Moment hierarchy for a compass-type model on the triangular lattice, K = (1, 1)

Spins 1/2 with Pauli matrices σ = (X, Y, Z) sit on the infinite triangular lattice. Its 2D cell has one site (A), and A(1,0) is A shifted by (1,0) cells. Each cell's three bonds form two symmetry classes:
class 1, K₁ = 1: x-bond A–A(1,0) (making chains)
class 2, K₂ = 1: y-bonds A–A(0,1), A–A(1,−1) (making a connected net)
H = Σ K σᵞᵢσᵞⱼ counts each bond once. Here γ is the bond's own axis. Bound the ground-state energy per site, e.

Bounds and proved ranges are rounded outwards (lower ends down, upper ends up). Gaps and percentages come from the printed numbers.

Let k₁, k₂ be the means of ⟨σᵞσᵞ⟩ over each class. Then e = k₁ + 2k₂. Squares give a first bound. Products are symmetrized, so that anticommuting strings cancel, and a string outside H is bounded by ±1.
Call A site 0 and A(1,0), A(−1,0), A(0,1), A(0,−1), A(1,−1), A(−1,1) sites 1 to 6, with T₁ = X₀X₁+X₀X₂ and T₂ = Y₀Y₃+Y₀Y₄+Y₀Y₅+Y₀Y₆. For V = 4.5 + T₁ + T₂,
  0 ≤ V² = 20.25 + 9T₁ + 9T₂ + T₁² + 2T₁T₂ + T₂².
On average T₁ = 2k₁, T₂ = 4k₂, T₁² ≤ 4, T₁T₂ = 0 and T₂² ≤ 16, so 18k₁ + 36k₂ ≥ −40.25.
Multiplying by 1/18 gives e ≥ −2.2362.

Any state bounds e from above. These repeat a unit along the given cell vectors, perhaps with commuting or disjoint gates on top, so that interval arithmetic can evaluate them on the infinite lattice.
optimized unit | repeated by | e ≤
two unentangled spins | (1,0) (1,−2) | −2 + 10⁻⁶
two spins with 6 commuting gates exp(−iθSᶻSᶻ), one a bond, in local axes | (1,0) (1,−2) | −2.0620
one 16-site cluster | (4,0) (2,−4) | −2.0473
one 16-site cluster joined by three 4-site gates | (4,0) (2,−4) | −2.0629

The matrix ⟨P†Q⟩ over any list of operators is positive semidefinite in every state. A ground state averaged over symmetries keeps its energy, so entries can be equated under translations and 4 point operations, and many vanish or coincide by spin symmetries and time reversal. Optimizing over the remaining entries, or moments, is a semidefinite program, whose dual certificate is verified in interval arithmetic. The list is centred on A, with 1 included, and reach is the sum of an operator's sites' distances from the centre, in bonds. For example, with A, A(1,0), A(0,1), A(−1,0) as sites 0 to 3, the matrix's real part includes
P \ Q | X₀ | X₁ | X₃ | iZ₀Y₂
X₀ | 1 | k₁ | k₁ | k₂
X₁ | k₁ | 1 | ⟨X₁X₃⟩ | 0
X₃ | k₁ | ⟨X₁X₃⟩ | 1 | 0
iZ₀Y₂ | k₂ | 0 | 0 | 1

rung | operators added (how many) | moments | e ≥ | relative gap to −2.0629 | uncertified k₁, k₂ | seconds
1 | X, Y, Z to reach 1 (21); H's own bond strings to reach 1 (6) | 10 | −2.2361 | 8.4% | −0.45, −0.89 | <0.1
2 | X, Y, Z to reach 4 (183); H's own bond strings to reach 6 (90) | 230 | −2.2361 | 8.4% | −0.45, −0.89 | 0.2
3 | other Pauli strings on bonds to reach 4 (336) | 499 | −2.0761 | 0.64% | −0.16, −0.96 | 0.5
4 | products of spins two steps apart to reach 2 (189) | 925 | −2.0676 | 0.23% | −0.14, −0.96 | 1
5 | three-spin products to reach 2 (405) | 1289 | −2.0644 | 0.073% | −0.13, −0.97 | 2
6 | H's own bond strings to reach 8 (156); other Pauli strings on bonds to reach 6 (720); products of spins two steps apart to reach 4 (783); three-spin products to reach 4 (1863) | 6927 | −2.0638 | 0.044% | −0.13, −0.97 | 95
Three-spin products live on connected triples.

Starting from rung 5's −2.0644, each group of operators is either dropped or extended by one shell, and the extensions' gains were used to choose rung 6:
operators | e ≥ if dropped | next reach (how many) | moments | e ≥ if extended
X, Y, Z | −2.0646 | 5 (273) | 1621 | −2.0644
H's own bond strings | −2.0649 | 7 (132) | 1503 | −2.0644
other Pauli strings on bonds | −2.0648 | 5 (576) | 1553 | −2.0643
products of spins two steps apart | −2.0646 | 3 (405) | 1622 | −2.0643
three-spin products | −2.0676 | 3 (1053) | 1994 | −2.0641
Dropping three-spin products costs most, 0.0032 or 213% of that rung's gap. Of the extensions that were run, that of three-spin products gains most, 0.0003 or 20% of that rung's gap. Adding other Pauli strings on bonds gained 0.16 at first, but only 0.0004 of that is lost by dropping them now.

Rung 6 raises the −2.2362 worked out above to −2.0638, with a separate certificate that isn't printed. So −2.0638 ≤ e ≤ −2.0629. Diagonalizing 16 sites with periods (4,0) (2,−4) gives an uncertified −2.0648, which the lower bound rules out for the infinite lattice. Minimizing and maximizing a mean under rung 5 and e ≤ −2.0629 bounds it too.
symmetry-averaged mean | rung 6, uncertified | best trial state | proved range
k₁ | −0.130 | −0.127 | −0.155 to −0.112
k₂ | −0.967 | −0.968 | −0.976 to −0.954

At other values of K₂, rung 5 and a state with commuting gates, its repeating unit and angles chosen afresh for each row, give these bounds, beside the rung's uncertified means:
K₂ | e ≥ | e ≤ | relative gap | k₁ | k₂
0.25 | −1.0176 | −1.0157 | 0.19% | −0.98 | −0.08
0.5 | −1.1524 | −1.0649 | 8.2% | −0.42 | −0.73
0.75 | −1.5884 | −1.5821 | 0.40% | −0.19 | −0.93
1.25 | −2.5510 | −2.5497 | 0.051% | −0.10 | −0.98
1.5 | −3.0422 | −3.0415 | 0.023% | −0.09 | −0.99
2 | −4.0315 | −4.0311 | 0.0099% | −0.06 | −0.99